Pairing of 45 active electrons in levels of a periodic 6×6 tight-binding lattice: quasi-spin bounds

Above one frozen level, the model keeps five levels at ε = 0, 1, 2, 3, 4 (in model units), with room for 4, 4, 4, 10, 4 time-reversed pairs. Of the 45 electrons, one in level 1 stays unpaired (seniority 1), and its fixed energy 0 is left out. With p_j pairs in level j, and S₊ = Σ S_j₊ creating a pair in any state,
H = 2 p₂ + 4 p₃ + 6 p₄ + 8 p₅ − G S₊S₋, G = 0.25.
Bound the lowest energy E in this sector.

Bounds are rounded outwards (lower ones down, upper ones up), and the terms that go into them to the safe side. Gaps come from the printed numbers, unless stated otherwise.

Blocking leaves Ω = 3, 4, 4, 10, 4 places for 22 pairs. The levels are quasi-spins 3/2, 2, 2, 5, 2, with S_j₊S_j₋ = p_j(Ω_j − p_j + 1). The Fermi sea p = (3, 4, 4, 10, 1) gives E ≤ 92 − 0.25·(3·1 + 4·1 + 4·1 + 10·1 + 1·4) = 85.75. The total quasi-spin is ≤ 25/2, so its Casimir gives S₊S₋ ≤ 22·4 = 88 and E ≥ 92 − 0.25·88 = 70. The state φ that attains 88 fills each level to 22/25, and has energy (22/25)·116 − 22 ≤ 80.08.

Schur complement. The state φ draws 22 of 25 places without replacement, so its energy variance is (22·3/24)·[696/25 − (116/25)²] ≤ 17.354. Orthogonal to φ the quasi-spin is ≤ 23/2, so S₊S₋ ≤ 21·3 and H ≥ 92 − 0.25·63 = 76.25. The lower root of (80.08 − E)(76.25 − E) = 17.354 gives E ≥ 73.58.

Cauchy–Schwarz. Here the hole ordering S₊S₋ = S₋S₊ + 19 does better. With weights w = 0.07, 0.115, 0.149, 0.424, 0.242 of sum 1, S₋S₊ ≤ Σ S_j₋S_j₊/w_j, so H ≥ Σ f_j(p_j) − 4.75 with convex f_j:
f₁ = −(0.25/0.07)(p + 1)(3 − p), increments −3.57, 3.57, 10.71
f₂ = 2 p − (0.25/0.115)(p + 1)(4 − p), increments −2.35, 2.00, 6.35, 10.70
f₃ = 4 p − (0.25/0.149)(p + 1)(4 − p), increments 0.64, 4.00, 7.36, 10.71
f₄ = 6 p − (0.25/0.424)(p + 1)(10 − p), increments 1.28, 2.46, 3.64, 4.82, …, 11.90
f₅ = 8 p − (0.25/0.242)(p + 1)(4 − p), increments 5.93, 8.00, 10.07, 12.13
The 22 smallest increments end at 10.71 (next: 10.72) and give p = (3, 4, 4, 8, 3), so E ≥ 0 + 8 + 16 + 37.386 + 19.867 − 4.75 ≥ 76.50.

Two-level pieces. Write H as a sum of four pieces, each with one step of the spectrum and a share of G, so that E is at least the sum of their minima. With q pairs above level k, a piece is tridiagonal in q, for two quasi-spins that Perron–Frobenius makes maximal.
k | piece | quasi-spins | q | lowest ≥
1 | 2 q − 0.0025 S₊S₋ | 3/2, 11 | 19 to 22 | 37.801
2 | 2 q − 0.0525 S₊S₋ | 7/2, 9 | 15 to 18 | 26.114
3 | 2 q − 0.085 S₊S₋ | 11/2, 7 | 11 to 14 | 16.119
4 | 2 q − 0.11 S₊S₋ | 21/2, 2 | 1 to 4 | −3.435
Piece 1 has diagonal (37.8025, 39.84, 41.8875, 43.945) and off-diagonal −0.0025·(√180, √168, √66). Shifted by −37.801, its pivots are 0.00150, 1.29, 4.09, 6.1 > 0.
Piece 2 has diagonal (26.4825, 28.85, 31.4275, 34.215) and off-diagonal −0.0525·(√336, √408, √270). Shifted by −26.114, its pivots are 0.369, 0.223, 0.267, 5.3 > 0.
Piece 3 has diagonal (17.325, 19.24, 21.495, 24.09) and off-diagonal −0.085·(√396, √520, √378). Shifted by −16.119, its pivots are 1.21, 0.749, 0.357, 0.33 > 0.
Summing all four, E ≥ 76.59.

Barta. No off-diagonal element of H is positive, so E is at least the least local energy Hψ/ψ of any ψ > 0. With the amplitude Π x_j^p_j on each placement of the 22 pairs, Hψ/ψ = Σ 2ε_j p_j − G[22 + (Σ p_j/x_j)(Σ (Ω_j − p_j) x_j)]. For x = 1, 0.83, 0.659, 0.489, 0.318, the five lowest of the 35 fillings p and the highest are
(3, 4, 4, 7, 4): 98 − 0.25·(22 + 40.7827·1.467) ≥ 77.542
(3, 1, 4, 10, 4): 110 − 0.25·(22 + 43.3032·2.49) ≥ 77.543
(3, 4, 4, 10, 1): 92 − 0.25·(22 + 37.4837·0.954) ≥ 77.560
(3, 4, 1, 10, 4): 104 − 0.25·(22 + 42.3653·1.977) ≥ 77.560
(0, 4, 4, 10, 4): 116 − 0.25·(22 + 43.9176·3) ≥ 77.561
(1, 4, 4, 10, 3): 108 − 0.25·(22 + 41.773·2.318) ≥ 78.292
So E ≥ 77.542.

The projected BCS state (S₁₊ + 0.82 S₂₊ + 0.64 S₃₊ + 0.47 S₄₊ + 0.31 S₅₊)²²|blocked⟩/22! has a squared norm of about 2.21×10⁻⁸, the t²² coefficient of (1 + t)³ (1 + 0.6724 t)⁴ (1 + 0.4096 t)⁴ (1 + 0.2209 t)¹⁰ (1 + 0.0961 t)⁴. It has ⟨p⟩ ≈ 2.91, 3.81, 3.70, 8.67, 2.91 and, from unrounded values, Σ 2ε_j⟨p_j⟩ ≤ 97.73629 and ⟨S₊S₋⟩ ≥ 80.03447, so E ≤ 97.73629 − 0.25·80.03447 ≤ 77.7277. Barta's least and greatest local energies Hψ/ψ for a converged ψ > 0 (35 components, 8 ms) give 77.7269 ≤ E ≤ 77.7270, with ⟨p⟩ ≈ 2.90, 3.81, 3.70, 8.67, 2.91. That upper bound is a gain of 8.023 on the sea, of which this projected state misses 0.0087%.

The column G = 0.25 gives the gap from each lower bound above to 77.7270, as a share of that gain. The other two use their own gains, and retuned, unrounded bounds.
method | G = 0.0625 | G = 0.25 | G = 1 | time
Casimir | 1281% | 96% | 18% | <1 ms
Schur | 1328% | 52% | 0.78% | <1 ms
Cauchy–Schwarz | 3.4% | 15% | 9.8% | 40 ms
two-level pieces | 112% | 14% | 0.84% | 50 ms
Barta | 60% | 2.3% | 0.10% | 20 ms